A one-dimensional cluster A₃B₂ with contact forces

The real line holds three bosons A of mass 1 and two bosons B of mass 1. H = Σpᵢ²/2mᵢ + Σgᵢⱼδ(xᵢ − xⱼ) over ten pairs (ħ = 1), where g(AA) = −2, g(AB) = −1 and g(BB) = −1. Is A₃B₂ stable, and where is the bottom E of its spectrum?

Decimal bounds, including those on the margin of stability, are rounded outwards (lower ones down, upper ones up). Percentages come from the printed bounds.

A pair of reduced mass μ has the cusp exp(−κ|x|), with κ = −μg: κ(AA) = 2 × 1/2 = 1, κ(AB) = 1 × 1/2 = 1/2 and κ(BB) = 1 × 1/2 = 1/2. So A₂ is bound at −½ × 1 × 2 = −1, AB is bound at −½ × 1/2 × 1 = −1/4 and B₂ is bound at −½ × 1/2 × 1 = −1/4.

Hall–Post: the internal kinetic energy is the sum of the pairs' relative ones with weights (mᵢ + mⱼ)/5, and each weight divides that pair's energy. That gives E ≥ −3 × 1/(2/5) − 6 × (1/4)/(2/5) − (1/4)/(2/5) = −95/8 = −11.8750.

Barta: E is at least the least Hψ/ψ of any positive ψ. The product ψ of the ten cusps cancels every δ, and decays in each gap at the rate a = Σκ of the pairs spanning it. With vᵢ = −∂ᵢ ln ψ/mᵢ, the six orderings up to reflection have
ordering | a | v | Hψ/ψ = −Σ½mv² | probability
AAABB | 3, 4, 3, 2 | −3, −1, 1, 1, 2 | −9/2 − 1/2 − 1/2 − 1/2 − 2 = −8 | 16/61
AABAB | 3, 4, 4, 2 | −3, −1, 0, 2, 2 | −9/2 − 1/2 − 2 − 2 = −9 | 12/61
AABBA | 3, 4, 4, 3 | −3, −1, 0, 1, 3 | −9/2 − 1/2 − 1/2 − 9/2 = −10 | 8/61
ABAAB | 3, 4, 4, 2 | −3, −1, 0, 2, 2 | −9/2 − 1/2 − 2 − 2 = −9 | 12/61
ABABA | 3, 4, 4, 3 | −3, −1, 0, 1, 3 | −9/2 − 1/2 − 1/2 − 9/2 = −10 | 4/61
BAAAB | 2, 4, 4, 2 | −2, −2, 0, 2, 2 | −2 − 2 − 2 − 2 = −8 | 9/61
The least value, in AABBA and ABABA, proves E ≥ −10. The probabilities go as 1/Πa, halved for ABABA and BAAAB with no separate mirror image, and averaging gives E ≤ −536/61 ≤ −8.7868.

The v need not be a gradient. Squaring ∂ᵢ + mᵢvᵢ proves E ≥ −max Σ½mv² whenever the separation speeds of two neighbours, before and after their exchange, add up to at least −2g: 4 for AA, 2 for AB and 2 for BB. The optimum rounds to this, with v reversed and negated in mirror images.
ordering | v | Σ½mv²
AAABB | −3.1, −1.1, 0.9, 1.16, 2.16 | 8.8206
AABAB | −2.99, −0.99, 0.05, 1.79, 2.13 | 8.83185
AABBA | −2.9, −0.9, 0.05, 1.05, 2.71 | 8.83455
ABAAB | −2.87, −1.07, −0.11, 1.89, 2.16 | 8.8158
ABABA | −2.78, −1.05, 0, 1.05, 2.78 | 8.8309
BAAAB | −2.2, −2, 0, 2, 2.2 | 8.84
In AAABB, for instance, AA has 2 × 2 = 4, AB has 0.26 + 1.74 = 2 with AABAB and BB has 2 × 1 = 2. Hence E ≥ −8.84.

For an upper bound, let the rate in a gap depend freely on the two groups that it separates: a = 2.9 for A–A₂B₂, 2.1 for B–A₃B, 4 for A₂–AB₂, 4 for AB–A₂B and 3.2 for B₂–A₃.
ordering | probability | v | Σ½mv² | contacts Σga
AAABB | 0.2487 | −2.9, −1.1, 0.8, 1.1, 2.1 | 7.940 | −5.8 − 8 − 3.2 − 2.1 = −19.1
AABAB | 0.1989 | −2.9, −1.1, 0, 1.9, 2.1 | 8.820 | −5.8 − 4 − 4 − 2.1 = −15.9
AABBA | 0.1441 | −2.9, −1.1, 0, 1.1, 2.9 | 9.620 | −5.8 − 4 − 4 − 2.9 = −16.7
ABAAB | 0.1989 | −2.9, −1.1, 0, 1.9, 2.1 | 8.820 | −2.9 − 4 − 8 − 2.1 = −17
ABABA | 0.0720 | −2.9, −1.1, 0, 1.1, 2.9 | 9.620 | −2.9 − 4 − 4 − 2.9 = −13.8
BAAAB | 0.1374 | −2.1, −1.9, 0, 1.9, 2.1 | 8.020 | −2.1 − 8 − 8 − 2.1 = −20.2
The unrounded entries give E ≤ −8.8050, and sums of 3, 8 and 24 such functions, with identical particles told apart and then symmetrized, give −8.8115, −8.8147 and −8.8157 (3.9 s).

Against E ≤ −8.8157, relative gaps are 35% for Hall–Post, 13% for Barta and 0.13% for the unrounded v, whose bound is −8.8274 (10 ms). Uncertified, the optimum's multipliers (and the trial state) give probability 0.235 (0.242) to AAABB, 0.200 (0.199) to ABAAB and 0.199 (0.198) to AABAB, the trial state's three likeliest orderings, while ⟨δ⟩ is 1.56 (1.56) for AA, 1.20 (1.20) for AB and 1.10 (1.10) for BB.

The same bound on the fragments gives thresholds of at least −5.8985 for B + A₃B, −17/4 for B₂ + A₃, at least −3.5295 for A + A₂B₂, at least −2.1332 for AB + A₂B and −2 for A₂ + AB₂. So A₃B₂ is stable, by at least 2.9172, or about 33% of |E|.